Free energy of the Ising antiferromagnet in a field on a three-dimensional net with coordination 2, 3, 4 and 5

The infinite net has sites A, B, C and D in each cell (x,y,z). The bonds are A–B, A–D(0,−1,0), B–B(0,0,1), B–C(1,0,0), B–D, C–C(0,0,1), C–D and their translates, where a bare letter means cell 0. Each site has a spin + or −, and δᵢⱼ is 1 for equal spins and 0 otherwise, while uᵢ is 1 for + and 0 for −. The Boltzmann weight has a factor (2/3)^δᵢⱼ for each bond and 2^uᵢ for each site. Up to a shift of the energy's zero, that is H = −ΣJσᵢσⱼ − hΣσᵢ with βJ = −0.203 and βh = 0.347. Z sums these weights on a box of N sites with free boundaries. Bound p = lim (ln Z)/N, which is −βf per site.

Bounds are rounded outwards (lower ones down, upper ones up). Gaps and percentages come from the printed numbers.

Give the states +, − independent probabilities (5/8, 3/8) on A; (4/7, 3/7) on B; (3/5, 2/5) on C and D. By Gibbs–Bogoliubov, p is at least any state's entropy plus its mean log weight, here 0.6726 + 0.9054 ln(2/3) + 0.5991 ln 2, so p ≥ 0.7207.

Order the sites by z, then y, then x, then letter, and write the weight as a product of one factor W per site, which depends on that site and on a few earlier ones, its shield. Summing over the last site turns its W into a number R(shield), and so on backwards, so each site multiplies Z by between min R and max R. Moving a positive factor from some sites in one W to their translates in another leaves p unchanged, and can make R more even. Each site is numbered 0, and its shield 1, 2, … is the first k of its list, but always includes those before the semicolon, with which it interacts.
A: D(0,−1,0); B(0,0,−1), C(1,0,−1), B(−1,0,0), C(0,0,−1), B(1,0,−1), B(0,1,−1), C(2,0,−1), B(1,1,−1), B(0,−1,0)
B: A, B(0,0,−1); C(1,0,−1), B(−1,0,0), C(0,0,−1), B(1,0,−1), B(0,1,−1), C(2,0,−1), B(1,1,−1), B(0,−1,0)
C: B(−1,0,0), C(0,0,−1); B, B(0,1,−1), C(−1,0,0), C(1,1,−1), B(−2,0,0), B(−1,−1,0), C(1,0,−1), C(0,1,−1)
D: C, B; B(0,1,−1), C(1,1,−1), C(0,1,−1), B(1,1,−1), B(−1,1,−1), B(0,2,−1), C(2,1,−1), B(1,2,−1)

With nothing moved, only the sites that interact with site 0 matter.
A: W = (2/3)^δ₀₁ · 2^u₀, so R(+) = 4/3 + 1 = 7/3, R(−) = 2 + 2/3 = 8/3.
B: W = (2/3)^(δ₀₁ + δ₀₂) · 2^u₀, so R(++) = 8/9 + 1 = 17/9, R(+−) = R(−+) = 4/3 + 2/3 = 2, R(−−) = 2 + 4/9 = 22/9.
C: W = (2/3)^(δ₀₁ + δ₀₂) · 2^u₀, so R(++) = 8/9 + 1 = 17/9, R(+−) = R(−+) = 4/3 + 2/3 = 2, R(−−) = 2 + 4/9 = 22/9.
D: W = (2/3)^(δ₀₁ + δ₀₂) · 2^u₀, so R(++) = 8/9 + 1 = 17/9, R(+−) = R(−+) = 4/3 + 2/3 = 2, R(−−) = 2 + 4/9 = 22/9.
Hence 7/3 × 17/9 × 17/9 × 17/9 ≤ e^(4p) ≤ 8/3 × 22/9 × 22/9 × 22/9, and 0.688 ≤ p ≤ 0.916.

At k = 1, move factors from 1 of A to 0 of D; 1 of B to 0 of A; 2 of B to 0 of B; 1 of C to 0 of B; 2 of C to 0 of C; 2 of D to 0 of B and 1 of D to 0 of C.
A: W = (2/3)^δ₀₁ · 2^u₀ · (9/8)^u₁ · (12/13)^u₀, so R(+) = 18/13 + 9/8 = 261/104, R(−) = 24/13 + 2/3 = 98/39.
B: W = (2/3)^(δ₀₁ + δ₀₂) · 2^u₀ · (13/12)^(−u₀ + u₁ + u₂) · (10/11)^u₀ · (9/10)^u₀, so R(++) = 0.78788 + 1.17361 ≈ 1.961, R(+−) = R(−+) = 1.091 + 0.722 = 1.813, R(−−) = 1.5105 + 0.4444 ≈ 1.955.
C: W = (2/3)^(δ₀₁ + δ₀₂) · 2^u₀ · (11/10)^(−u₀ + u₁ + u₂) · (9/10)^u₀, so R(++) = 22/25 + 121/100 = 209/100, R(+−) = R(−+) = 6/5 + 11/15 = 29/15, R(−−) = 18/11 + 4/9 = 206/99.
D: W = (2/3)^(δ₀₁ + δ₀₂) · 2^u₀ · (8/9)^u₀ · (10/9)^(u₁ + u₂), so R(++) = 0.975 + 1.235 = 2.210, R(+−) = R(−+) = 1.317 + 0.741 = 2.058, R(−−) = 1.778 + 0.444 = 2.222.
Hence, rounding outwards, 261/104 × 1.813 × 29/15 × 2.057 ≤ e^(4p) ≤ 98/39 × 1.962 × 209/100 × 2.223, and 0.723 ≤ p ≤ 0.783.

Next, arbitrary moved factors are optimized for each side separately, the lower one by a local search. The upper bound is then the Markov entropy decomposition, which replaces the entropy per site by that of a site given its shield. Gaps are relative to Δ = p − 0.6849, the gain over uniformly random states, which is 0.0692 at the midpoint of the best bounds.
k | shield states | p ≥ | p ≤ | gap/Δ | time
1 | 14 | 0.734 | 0.780 | 66% | 0.2 s
2 | 16 | 0.739 | 0.773 | 49% | 0.2 s
3 | 32 | 0.7517 | 0.7570 | 7.7% | 0.2 s
4 | 64 | 0.7520 | 0.7562 | 6.1% | 0.2 s
6 | 256 | 0.75374 | 0.75459 | 1.2% | 0.3 s
8 | 1,024 | 0.75393 | 0.75435 | 0.61% | 2 s
10 | 4,096 | 0.75395 | 0.75430 | 0.51% | 24 s

The Bethe approximation, 0.75376, lies 0.27% of Δ below the best lower bound. At k = 6, the upper bound is 0.916 with nothing moved, 0.7799 with one-site factors, 0.75485 with pairs and 0.75459 with triples, as with all factors.

The local distribution that attains the k = 10 upper bound has, uncertified, ⟨δᵢⱼ⟩ = 0.420 and ⟨uᵢ⟩ = 0.595, against 0.517 and 0.599 in the product state. With the weight 2^(uᵢ) changed to w^(uᵢ), w = 40/21 gives p ≤ 0.72543 and w = 21/10 gives p ≤ 0.78349. As p is convex in ln w, with slope ⟨uᵢ⟩, chords to p ≥ 0.75395 prove 0.584 ≤ ⟨uᵢ⟩ ≤ 0.606, averaged over sites.